A three-state model of the N1–C2 π bond order in 3-fluoropyridine, bounded by hand

3-Fluoropyridine, C₅H₄FN, is the planar ring N–CH–C(F)–CH–CH–CH, numbered 1 to 6 in that order, with F7 on C3. The ring atoms lie on a circle in the yz plane, with z pointing from its centre to N1 and numbers increasing from +z towards +y, and outside bonds are radial. It has N1–C2 = 1.33, C2–C3 = 1.40, C3–C4 = 1.39, C4–C5 = 1.40, C5–C6 = 1.40, C6–N1 = 1.33, C3–F7 = 1.34 and C–H = 1.09 Å. Take the Coulomb Hamiltonian Ĥ of 8 π electrons (42 more are frozen) in 7 orbitals: π₁² π₂² π₃² π₄² of Hartree–Fock (RHF) in cc-pVDZ, and the 3 virtual π combinations closest to the STO-3G space. A is the N1–C2 π bond order, ½(u†v + v†u) summed over spin, for their atomic p_x orbitals u and v. Atomic orbitals are the valence STO-3G functions, projected on the active orbitals and Löwdin-orthogonalized.

Keep only the RHF determinant Φ and the normalized parts π₃ π₄ → π₅ π₆ of ĤΦ and π₄ → π₅ of AΦ. In that order, rounding defines a finite model. With rows separated by semicolons, the energy above Φ's, in 0.01 Eh, is
H = [0, 10, 0; 10, 77, 0; 0, 0, 36],
and A = 0.6667 + 0.01B, with
B = [0, 0, 20; 0, −28, −17; 20, −17, −19].
Enclose ⟨B⟩ in the lowest eigenvector ψ of H, whose eigenvalue is E₀. Bounds are rounded outwards.

The bounds on s² and 2sΔ, and the second proof's energy U, are rounded up before they are used. Widths and the percentage come from the printed numbers.

Without its first row and column, H has Gershgorin discs that start at 77 and 36. By interlacing, its second eigenvalue is at least β = 36. The discs of B give −56 ≤ B ≤ 20. A trial vector with mean energy U and variance σ² is within an angle of ψ whose sine s obeys s² ≤ σ²/(σ² + (β − U)²). If B has mean b and variance Δ² in it, splitting ψ along and across it gives b − 2sΔ − s²(b + 56) ≤ ⟨B⟩ ≤ b + 2sΔ + s²(20 − b).

Φ itself has U = b = 0, σ² = 10² = 100 and Δ² = 20² = 400. So s² ≤ 100/(100 + 36²) ≈ 0.0717, 2sΔ ≤ 10.8, and ⟨B⟩ lies in [−15, 13].

First-order perturbation theory gives (1, −10/77, 0/36), and 20 times that rounds to v = (20, −3, 0). Then v·v = 409, Hv = (−30, −31, 0) and Bv = (0, 84, 451), so U = −507/409 ≈ −1.23961, σ² = 1861/409 − U² ≈ 3.0135, b = −252/409 ≈ −0.616 and Δ² = 210457/409 − b² ≈ 514.2. So s² ≤ 3.0135/(3.0135 + 37.24²) ≈ 0.00217, 2sΔ ≤ 2.12, and ⟨B⟩ lies in [−2.9, 1.6].

Correcting each entry but the first by its residual over H_ii − U gives (20, −3 + 34.7/78.2, 0/37.2), and 5 times that rounds to v = (100, −13, 0). Then v·v = 10169, Hv = (−130, −1, 0) and Bv = (0, 364, 2221), so U = −12987/10169 ≈ −1.2771167, σ² = 16901/10169 − U² ≈ 0.030985, b = −4732/10169 ≈ −0.465 and Δ² = 5065337/10169 − b² ≈ 497.9. So s² ≤ 0.030985/(0.030985 + 37.277²) ≈ 2.23×10⁻⁵, 2sΔ ≤ 0.211, and ⟨B⟩ lies in [−0.68, −0.25].

Correcting each entry but the first by its residual over H_ii − U gives (100, −13 + 17.6/78.3, 0/37.3), and 5 times that rounds to v = (500, −64, 0). Then v·v = 254096, Hv = (−640, 72, 0) and Bv = (0, 1792, 11088), so U = −324608/254096 ≈ −1.277501417, σ² = 414784/254096 − U² ≈ 0.00038104, b = −114688/254096 ≈ −0.451 and Δ² = 126155008/254096 − b² ≈ 496.3. So s² ≤ 0.00038104/(0.00038104 + 37.278²) ≈ 2.75×10⁻⁷, 2sΔ ≤ 0.0234, and ⟨B⟩ lies in [−0.475, −0.427].

A second proof needs no gap. If H + λB − L is positive, its mean in ψ gives λ⟨B⟩ ≥ L − E₀ ≥ L − U, with U = −1.2775 from the last v. Each L is just under the lowest eigenvalue of H + λB, found numerically, at the best of 12 round λ of each sign. For λ = 0.001 and L = −1.27798 that matrix is [1.27798, 10, 0.02; 10, 78.24998, −0.017; 0.02, −0.017, 37.25898]. Eliminating from the last row up, exactly but shown rounded, leaves [1.277969, 10.000009; 10.000009, 78.249972], and finally 1.277969 − 10.000009²/78.249972 ≈ 1×10⁻⁵. All pivots are positive, so ⟨B⟩ ≥ (−1.27798 + 1.2775)/0.001 = −0.48.

For λ = −0.001 and L = −1.27708 that matrix is [1.27708, 10, −0.02; 10, 78.30508, 0.017; −0.02, 0.017, 37.29608]. Eliminating from the last row up, exactly but shown rounded, leaves [1.277069, 10.000009; 10.000009, 78.305072], and finally 1.277069 − 10.000009²/78.305072 ≈ 1×10⁻⁵. All pivots are positive, so ⟨B⟩ ≤ (−1.27708 + 1.2775)/(−0.001) = −0.42.

The first proof's best interval is 1.2 times narrower than the second's. Together they put ⟨B⟩ in [−0.475, −0.427], and this model's ⟨A⟩ in [0.66195, 0.66243]. Diagonalization (uncertified) gives E₀ = −1.27751, a second eigenvalue of 36.0 against β = 36, and ⟨B⟩ = −0.450, of whose size the width is 11%. With all ¹A′ states of these orbitals, ⟨A⟩ would be 0.626; the bounds cover neither the truncation nor the rounding.